Sums of squares for a spin-½ chain with XIZ, ZIX, XZ, ZX and X terms

Each site n ∈ ℤ has a spin ½, with Pauli matrices Xₙ, Yₙ, Zₙ, and

H = Σₙ [XₙZₙ₊₂ + ZₙXₙ₊₂ − 0.5 (XₙZₙ₊₁ + ZₙXₙ₊₁ + Xₙ)].

Bound the ground-state energy per site, e, by writing H as a constant plus squares.

Bounds are rounded outwards (lower ones down, upper ones up), but values after ≈ are rounded to the nearest. Gaps come from the printed numbers.

Term by term, e ≥ −3.5. Anticommuting terms do better, with a term shared among its translates where that helps: (−0.5X₁Z₂ − 0.5X₂)² = 0.5, (0.5X₁Z₃ + 0.5X₃Z₅)² = 0.5, (−0.25Z₁X₂ − 0.25Z₂X₃)² = 0.125 and (0.5Z₁X₃ + 0.5Z₃X₅)² = 0.5, so e ≥ −√0.5 − √0.5 − √0.125 − √0.5 ≥ −2.475.

A square A†A has a nonnegative mean, and a Pauli string's lies in [−1, 1]. Write ≃ for equality once summed over translates.
A = 4 − 2Z₃ + 4X₁Z₃ + 3X₃Z₅ has A†A = 45 − 16X₁ − 16Z₃ + 32X₁Z₃ + 24X₃Z₅ ≃ 45 − 16X₁ − 16Z₁ + 56X₁Z₃.
B = 5 − iY₁ + Z₃ − 2X₂Z₃ − 2Z₃X₄ + 4Z₁X₃ has B†B = 51 − 4X₂ + 10Z₃ − 4X₄ − 20X₂Z₃ − 20Z₃X₄ − 8X₁X₃ + 40Z₁X₃ + 8X₂X₄ ≃ 51 − 8X₁ + 10Z₁ − 20X₁Z₂ − 20Z₁X₂ + 40Z₁X₃.
The summand of H is then ≃ (1/56) A†A + (1/40) B†B − 291/140 − (1/70) X₁ + (1/28) Z₁, so e ≥ −291/140 − 1/70 − 1/28 = −149/70 ≈ −2.1286.

A better choice:
C = 12 + iY₁ − 2X₃ − 2iY₃ − 5X₂Z₃ + 7X₁Z₃ + Y₁Y₃ + 2Z₁X₃ + 6X₃Z₅ has C†C = 268 − 8Z₁ − 48X₃ − 8Z₃ − 24Z₅ − 70X₁X₂ + 20X₂X₃ − 120X₂Z₃ − 24X₁X₃ + 172X₁Z₃ + 48Y₁Y₃ + 62Z₁X₃ − 6Z₁Z₃ + 144X₃Z₅ + 24Z₃Z₅ + 24Z₁Z₅ ≃ 268 − 48X₁ − 40Z₁ − 50X₁X₂ − 120X₁Z₂ − 24X₁X₃ + 316X₁Z₃ + 48Y₁Y₃ + 62Z₁X₃ + 18Z₁Z₃ + 24Z₁Z₅.
D = 12 − 2iY₁ − 4X₃ + 4iY₃ + 5X₂X₃ − 6Z₂X₃ − 2Z₃X₄ − 2Y₁Y₃ + 3Z₁X₃ + 7Z₃X₅ has D†D = 307 − 24Z₁ − 40X₂ + 48Z₂ − 96X₃ + 32Z₃ + 30Z₁X₂ − 36Z₁Z₂ + 120X₂X₃ − 40X₂Z₃ − 144Z₂X₃ + 48Z₂Z₃ − 16X₃X₄ − 48Z₃X₄ − 28X₄X₅ − 12X₁X₃ − 12X₁Z₃ − 64Y₁Y₃ + 72Z₁X₃ − 24Z₁Z₃ + 56X₃X₅ + 168Z₃X₅ ≃ 307 − 136X₁ + 56Z₁ + 76X₁X₂ − 40X₁Z₂ − 162Z₁X₂ + 12Z₁Z₂ + 44X₁X₃ − 12X₁Z₃ − 64Y₁Y₃ + 240Z₁X₃ − 24Z₁Z₃.
E = 8 − 2iY₁ − X₃ − 2Z₂X₃ − 2Z₃X₄ + 3Y₁Y₃ + 9Z₁X₃ − 4X₃Z₅ + 6Z₃X₅ has E†E = 219 − 18Z₁ + 4Z₂ − 16X₃ + 8Z₅ − 36Z₁Z₂ − 32Z₂X₃ − 32Z₃X₄ − 24X₄X₅ − 36X₁X₃ + 54X₁Z₃ + 48Y₁Y₃ + 144Z₁X₃ − 64X₃Z₅ − 48Y₃Y₅ + 96Z₃X₅ + 16Z₂Z₅ − 72Z₁Z₅ ≃ 219 − 16X₁ − 6Z₁ − 24X₁X₂ − 64Z₁X₂ − 36Z₁Z₂ − 36X₁X₃ − 10X₁Z₃ + 240Z₁X₃ + 16Z₁Z₄ − 72Z₁Z₅.
The summand of H is then ≃ 0.00329 C†C + 0.00244 D†D + 0.00088 E†E − 1.82352 + 0.00384 X₁ + 0.00024 Z₁ + 0.00018 X₁X₂ − 0.0076 X₁Z₂ − 0.0484 Z₁X₂ + 0.0024 Z₁Z₂ + 0.00328 X₁X₃ − 0.00156 X₁Z₃ − 0.00176 Y₁Y₃ − 0.00078 Z₁X₃ − 0.00066 Z₁Z₃ − 0.01408 Z₁Z₄ − 0.0156 Z₁Z₅, so e ≥ −1.9239, after subtracting the sizes of the leftover strings.

Matrix-product states of bond dimension χ give e ≤ −1.603 (χ = 2), −1.657 (χ = 4) and −1.658 (χ = 8 to 32). From its unrounded means, the best has ⟨C†C⟩ = 28.3, ⟨D†D⟩ = 30.5 and ⟨E†E⟩ = 26. With their weights these contribute 0.093 + 0.074 + 0.023 = 0.190 to its excess of about 0.266 over −1.9239, and the leftover strings the rest. The best product state found has −1.516, which puts the correlation energy at about 0.142. Gaps to −1.658 below are fractions of that.

A semidefinite program finds the best squares built from all strings, of limited length, in a window of sites, with leftover terms of H bounded by their size:

most factors | most sites spanned | window | strings | e ≥ | gap | time
1 | 1 | 4 | 13 | −2.558 | 634% | 0.01 s
1 | 1 | 12 | 37 | −2.558 | 634% | 0.03 s
2 | 2 | 4 | 40 | −2.145 | 343% | 0.02 s
2 | 2 | 10 | 112 | −2.106 | 315% | 0.3 s
2 | 3 | 6 | 100 | −1.736 | 55% | 0.2 s
3 | 3 | 4 | 112 | −2.145 | 343% | 0.2 s
3 | 3 | 6 | 208 | −1.713 | 39% | 3 s
2 | 3 | 10 | 184 | −1.705 | 33% | 3 s

So −1.705 ≤ e ≤ −1.658. The lower bound comes from the row (2, 3, 10), by a separate certificate that is not printed. The row (2, 3, 6) falls from −1.736 to −1.746 when the squares may not use Xₙ anywhere, −1.745 without Zₙ, −1.740 without Yₙ, −1.738 without ZₙXₙ₊₂, −1.738 without XₙZₙ₊₂, −1.738 without YₙXₙ₊₂, −1.738 without XₙYₙ₊₂ and −1.738 without the identity. Other strings, which it uses no more than these, were not tested.

uncertified mean | best row's optimum | trial state
XₙZₙ₊₂ | −0.616 | −0.585
ZₙXₙ₊₂ | −0.616 | −0.585
XₙZₙ₊₁ | 0.441 | 0.456
ZₙXₙ₊₁ | 0.441 | 0.456
Xₙ | 0.063 | 0.065
Zₙ | 0.014 | 0.031
XₙXₙ₊₁ | −0.358 | −0.395
ZₙZₙ₊₁ | −0.360 | −0.400
XₙXₙ₊₂ | 0.262 | 0.324